Spin conditions in density-matrix bounds: formylcarbene (HCCHO), (4e, 4o)

The model geometry, chosen for the triplet, is planar Cs, with these bond lengths in Å: C1–C2 1.42; C2–O 1.22; C1–H1 1.09; C2–H2 1.12. Angles: O–C2–C1 126°, H2–C2–C1 114°, H1–C1–C2 133°. Dihedral: O–C2–C1–H1 180°. H is the Coulomb Hamiltonian of 4 electrons in the 4 natural orbitals of a CASSCF/cc-pVDZ solution, averaged equally over ³A″ and ¹A″, with 9 inner orbitals (9 a′) kept full. This finite model is defined by its integrals in double precision, and its lower bounds say nothing about the continuum.

Orbitals (Cs labels; main atomic weights):
1 (a″): π(C1–C2, C2–O); O 2p 46%, C2 2p 43%
2 (a″): mixed π; C1 2p 68%, O 2p 29%
3 (a′): on C1; C1 2p 81%, C1 2s 12%
4 (a″): π*(C1–C2, C2–O); C2 2p 53%, O 2p 24%

The determinant Φ with occupations |2110⟩ and unpaired spins up lies at −151.6414 hartree. E is H's lowest triplet eigenvalue, in millihartree (mEh) from there, and −E will be called the correlation energy. How much does each way of imposing the spin tighten the lower bound, and can the bounds order the triplet and the singlet of this H?

Energy bounds are rounded outwards (lower ones down, upper ones up). The gaps and percentages that follow come from the printed numbers, and are rounded up where marked ≤.

⟨H⟩ is linear in the one- and two-electron density matrices (the moments), so its minimum under conditions that every state obeys is a lower bound, here certified in interval arithmetic. The minimizing moments are called the optimum. With annihilators a, occupations n = a†a and their total N, ⟨B†B⟩ ≥ 0 for any linear combination B of monomials aa (D), a†a† (Q) or a†a (G). For aaa (T1) or a†aa (T2), the three-electron terms cancel in ⟨B†B + BB†⟩ ≥ 0. T2′ is ⟨B†B + CC†⟩ ≥ 0, where C is of type a†aa and B adds single annihilators to it.

Full CI (9 ³A″ functions) gives a state Ψ with the leading weights |2110⟩ 0.930, |1111⟩ 0.032, |0112⟩ 0.021, |1210⟩ 0.0061, |0211⟩ 0.0050, |2011⟩ 0.0046 and occupations 1.909, 1.005, 1.000, 0.087. Ψ proves E ≤ −49.876 and is numerically exact, so a lower bound's gap to that is its own slack. The lowest singlet (¹A″, led by |2110⟩ 0.927, |1111⟩ 0.049) is at most −0.810 and the lowest quintet (⁵A″, led by |1111⟩ 1.00) is at most 237.4.

With only ⟨X(N − 4)⟩ = 0, for X = 1 or a†a, every spin is admitted. ⟨X(S_z − 1)⟩ = 0 admits every S ≥ 1. ⟨S²⟩ = 2 on spin-averaged moments admits mixtures, such as 2/3 singlet and 1/3 quintet (2/3×0 + 1/3×6 = 2). Those trial states give 2/3×(−0.810) + 1/3×237.4 ≈ 78.6, which is above E, so this mixture does no harm. One can also fix ⟨S²⟩ together with any S_z of the triplet. In the top component, S_z = 1, which is Ψ's and has 3 ↑ and 1 ↓ electrons, ⟨S₋S₊⟩ = 2 − 1×2 = 0, so ⟨XS₊⟩ = 0 as well.

Lower bounds on E, with gaps over the correlation energy:
imposed | moments | DQG | DQG+T1 | DQG+T1+T2′ | seconds | ⟨S²⟩ at DQG
no spin | 53 | −53.85 (8.0%) | −50.167 (0.58%) | −49.877 (≤ 0.0021%) | 0.07/0.1/0.2 | 1.75
S², averaged | 53 | −52.75 (5.8%) | −50.064 (0.38%) | −49.877 (≤ 0.0021%) | 0.06/0.05/0.2 | 2.00
S_z = 1 alone | 114 | −49.877 (≤ 0.0021%) | −49.877 (≤ 0.0021%) | −49.877 (≤ 0.0021%) | 0.06/0.1/0.3 | 2.00
S², S_z = 0 | 114 | −51.468 (3.2%) | −49.877 (≤ 0.0021%) | −49.877 (≤ 0.0021%) | 0.08/0.1/0.3 | 2.00
S², S_z = 1, S₊ | 114 | −49.877 (≤ 0.0021%) | −49.877 (≤ 0.0021%) | −49.877 (≤ 0.0021%) | 0.09/0.1/0.2 | 2.00

The top component closes 99.97% of the averaged DQG gap. In a true triplet, the projection theorem gives that component's n↑, n↓ = n/2 ± 1/2 ⟨s·S⟩ for an orbital with occupation n and spin s. At the DQG optima (uncertified):
orbital | n↑, n↓ in Ψ | top component | averaged n | averaged ⟨s·S⟩ | implied n↑, n↓
1 | 0.968, 0.940 | 0.968, 0.940 | 1.905 | 0.021 | 0.963, 0.942
2 | 0.974, 0.031 | 0.974, 0.031 | 1.006 | 0.940 | 0.973, 0.033
3 | 1.000, 0.000 | 1.000, 0.000 | 1.000 | 1.034 | 1.017, −0.017
4 | 0.058, 0.028 | 0.058, 0.028 | 0.089 | 0.005 | 0.047, 0.042
No triplet has n₃↑ = 1.017 or n₃↓ = −0.017.

With averaged moments, the DQG optimum violates T1, for example on orbitals 1 [π(C1–C2, C2–O)], 2 [mixed π] and 4 [π*(C1–C2, C2–O)]. For B = a₄↑a₂↑a₁↑ (braces are anticommutators), {B†, B} = n₁↑n₂↑n₄↑ + (1−n₁↑)(1−n₂↑)(1−n₄↑) = 1 − n₁↑ − n₂↑ − n₄↑ + n₁↑n₂↑ + n₁↑n₄↑ + n₂↑n₄↑ has the rounded mean 0.000 in the averaged Ψ, but −0.011 in that optimum.

With averaged moments, the DQG optimum violates T2, for example on orbitals 2 [mixed π] and 4 [π*(C1–C2, C2–O)]. For B = a†₄↓a₄↑a₂↑, {B†, B} = n₂↑n₄↑(1−n₄↓) + (1−n₂↑)(1−n₄↑)n₄↓ = n₄↓ + n₂↑n₄↑ − n₂↑n₄↓ − n₄↑n₄↓ has the mean 0.010 in the averaged Ψ, but −0.011 in that optimum.

The singlet is bounded with averaged moments and ⟨S²⟩ = 0. With the top component's bounds and the two trial energies, that encloses its height above the triplet.
conditions | singlet ≥ | at least | at most
DQG | −2.697 | −2.697 − (−49.876) = 47.179 | −0.810 − (−49.877) = 49.067
DQG+T1 | −0.811 | −0.811 − (−49.876) = 49.065 | −0.810 − (−49.877) = 49.067
DQG+T1+T2′ | −0.811 | −0.811 − (−49.876) = 49.065 | −0.810 − (−49.877) = 49.067
DQG proves that the triplet is the lower of the two in these orbitals, and the last rung pins the splitting to a width of 0.002, or 0.0041% of the trial energies' difference.